Casimir bounds for a Heisenberg magnet on a graph of nine sites and ten bonds

Site i has spin sᵢ and spin vector Sᵢ (ħ = 1). Enclose the lowest eigenvalue E₀ of
  (a) H = S₁·S₂ + S₂·S₃ + 4S₃·S₄ + S₃·S₅ + S₄·S₆ + 4S₄·S₇ + S₅·S₇ + S₅·S₈ + S₆·S₉ + S₇·S₉, with spin 1/2 on sites 1, 3, 4, 6 and 8; 3/2 on sites 2, 5, 7 and 9
  (b) H = 4S₁·S₂ + 4S₂·S₃ + 2S₃·S₄ + S₃·S₅ + 2S₄·S₆ + 4S₄·S₇ + S₅·S₇ + 2S₅·S₈ + S₆·S₉ + 2S₇·S₉, with all spins 1/2

Bounds are rounded outwards (lower ones down, upper ones up). Percentages come from the rounded numbers as printed.

(a) Giving each term its own lowest eigenvalue, E₀ ≥ −45/2. Larger blocks can do better, and the addition of angular momenta solves some of them.

If the spins of two groups of sites add up to p ≥ q, the scalar product of their spin vectors is at least −q(p + 1). Allowing stars (a site with some of its neighbours), write H as the sum of the left sides in
  S₁·S₂ ≥ −(1/2)·(5/2) = −5/4
  S₅·S₈ ≥ −5/4
  S₆·S₉ ≥ −5/4
  S₃·(S₂ + S₄ + S₅) ≥ −(1/2)·(9/2) = −9/4
  2S₄·(S₃ + S₇) ≥ −2·(1/2)·3 = −3
  S₄·(S₃ + S₆ + S₇) ≥ −(1/2)·(7/2) = −7/4
  S₇·(S₄ + S₅ + S₉) ≥ −(3/2)·(9/2) = −27/4
The shared terms add up: 1 + 2 + 1 = 4 for S₃·S₄; 2 + 1 + 1 = 4 for S₄·S₇. So E₀ ≥ −35/2 = −17.5. Allowing bipartite blocks (two groups with every bond between them) gains nothing.

For an upper bound, take the state with
  S₁ and S₂ coupled to spin 1 up, with scalar product −5/4 and ⟨S₁ᶻ⟩ = −1/4, ⟨S₂ᶻ⟩ = 5/4
  S₃ + S₆ + S₇ (spin 5/2) and S₄ + S₅ + S₉ (spin 7/2) coupled to spin 1 up, with scalar product −45/4 and ⟨S₃ᶻ⟩ = ⟨S₆ᶻ⟩ = −1/4, ⟨S₄ᶻ⟩ = 9/28, ⟨S₅ᶻ⟩ = ⟨S₉ᶻ⟩ = 27/28, ⟨S₇ᶻ⟩ = −3/4
  S₈ᶻ = −1/2
In a group of sites at its largest spin p, Sᵢ acts as sᵢ/p times the group's spin, and an inner bond gives sᵢsⱼ. The moments follow from a rule: if spins p and q are coupled to total spin S with Sᶻ = S, the first has the mean z component [S(S+1) + p(p+1) − q(q+1)]/(2S + 2). A bond between separate factors of the state gives ⟨Sᵢᶻ⟩⟨Sⱼᶻ⟩. This gives ⟨H⟩ = −5/4 + (5/4)·(−1/4) + 4·(−9/28) − 27/28 − 9/28 + 4·(−27/28) − 81/28 + (27/28)·(−1/2) − 27/28 − 81/28 = −1705/112 ≤ −15.2232.

Hence −17.5 ≤ E₀ ≤ −15.2232, a gap of 15% of the trial energy's depth below the spectrum's mean (at 0). Numerically (uncertified) E₀ ≈ −16.7175, so the upper bound has 66% of the slack.

(b) Term by term, E₀ ≥ −69/4.

Allowing stars, write H as the sum of the left sides in
  S₅·S₈ ≥ −(1/2)·(3/2) = −3/4
  S₆·S₉ ≥ −3/4
  4S₂·(S₁ + S₃) ≥ −4·(1/2)·2 = −4
  2S₄·(S₃ + S₆ + S₇) ≥ −2·(1/2)·(5/2) = −5/2
  S₅·(S₃ + S₈) ≥ −(1/2)·2 = −1
  S₇·(S₄ + S₉) ≥ −1
  S₇·(S₄ + S₅ + S₉) ≥ −5/4
Here 1 + 1 = 2 for S₅·S₈, S₇·S₉; 2 + 1 + 1 = 4 for S₄·S₇. So E₀ ≥ −45/4 = −11.25. Allowing bipartite blocks gains nothing.

For an upper bound, take 3a − 3b + 2c − 2d, where a = (1,2)(4,7)(5,8)(6,9), b = (2,3)(4,7)(5,8)(6,9), c = (1,2)(4,6)(5,8)(7,9), d = (2,3)(4,6)(5,8)(7,9) are products of singlets (↑↓ − ↓↑)/√2, with the free spin up. Between two of them, Sᵢ·Sⱼ is −3/4 or 3/4 times the overlap if their bonds link i to j in an odd or even number of steps, and otherwise 0. So
  ⟨a|H|a⟩ = (3/4)(−4 − 4 − 2 − 1) = −33/4
  ⟨a|b⟩ = −1/2, ⟨a|H|b⟩ = (−3/8)(−4 − 4 − 4 − 2 − 1) = 45/8
  ⟨a|c⟩ = 1/2, ⟨a|H|c⟩ = (3/8)(−4 − 2 − 4 − 2 − 1 − 2) = −45/8
  ⟨a|d⟩ = −1/4, ⟨a|H|d⟩ = (−3/16)(−4 − 4 − 2 − 4 − 2 − 1 − 2) = 57/16
  ⟨b|H|b⟩ = (3/4)(−4 − 4 − 2 − 1) = −33/4
  ⟨b|c⟩ = −1/4, ⟨b|H|c⟩ = (−3/16)(−4 − 4 − 2 − 4 − 2 − 1 − 2) = 57/16
  ⟨b|d⟩ = 1/2, ⟨b|H|d⟩ = (3/8)(−4 − 2 − 4 − 2 − 1 − 2) = −45/8
  ⟨c|H|c⟩ = (3/4)(−4 − 2 − 2 − 2) = −15/2
  ⟨c|d⟩ = −1/2, ⟨c|H|d⟩ = (−3/8)(−4 − 4 − 2 − 2 − 2) = 21/4
  ⟨d|H|d⟩ = (3/4)(−4 − 2 − 2 − 2) = −15/2
and ⟨H⟩ = [9·(−33/4) − 18·(45/8) + 12·(−45/8) − 12·(57/16) + 9·(−33/4) − 12·(57/16) + 12·(−45/8) + 4·(−15/2) − 8·(21/4) + 4·(−15/2)]/[9 − 18·(−1/2) + 12·(1/2) − 12·(−1/4) + 9 − 12·(−1/4) + 12·(1/2) + 4 − 8·(−1/2) + 4] = −763/76 ≤ −10.0394.

Hence −11.25 ≤ E₀ ≤ −10.0394, a gap of 12% of the trial energy's depth below the spectrum's mean (at 0). Numerically E₀ ≈ −10.3630, so the lower bound has 73% of the slack.